Squares of differential operators for a quartic dispersion

On the line, with p = −i d/dx, let H = p⁴ + 2x². Enclose E₀, the infimum of ⟨H⟩.

Bounds are rounded outwards (lower ones down, upper ones up). Gaps and percentages come from the rounded numbers as printed.

H is real, so take ψ real. Products are reduced by parts: ∫fψψ′ = −½∫f′ψ², ∫fψ′ψ″ = −½∫f′ψ′² and ∫fψψ″ = ∫(½f″ψ² − fψ′²).

The squares
  ‖ψ″ + (1/2)ψ‖² = ⟨p⁴ − p² + 1/4⟩
  ‖ψ′ + (7/5)xψ‖² = ⟨p² + (49/25)x² − 7/5⟩
  (1/25)‖xψ‖² = ⟨(1/25)x²⟩
add up to ⟨H − 23/20⟩, so E₀ ≥ 23/20 = 1.15.

The state e^(−2x²/5) has ⟨p⁴⟩ = 12/25 and ⟨x²⟩ = 5/8, so E₀ ≤ 12/25 + 5/4 = 173/100 = 1.73.

The state (1 − x²/8)e^(−x²/4) has ⟨p⁴⟩ = 131/272 and ⟨x²⟩ = 31/51, so E₀ ≤ 131/272 + 62/51 = 1385/816 < 1.698.

So 1.150 ≤ E₀ ≤ 1.698, a gap of 33% of the height above the least value of H's Weyl symbol (1.68). Numerically (uncertified) E₀ ≈ 1.6832. On the same scale the lower bound misses it by 32%, and the upper bounds 1.730 and 1.698 by 2.8% and 0.88%.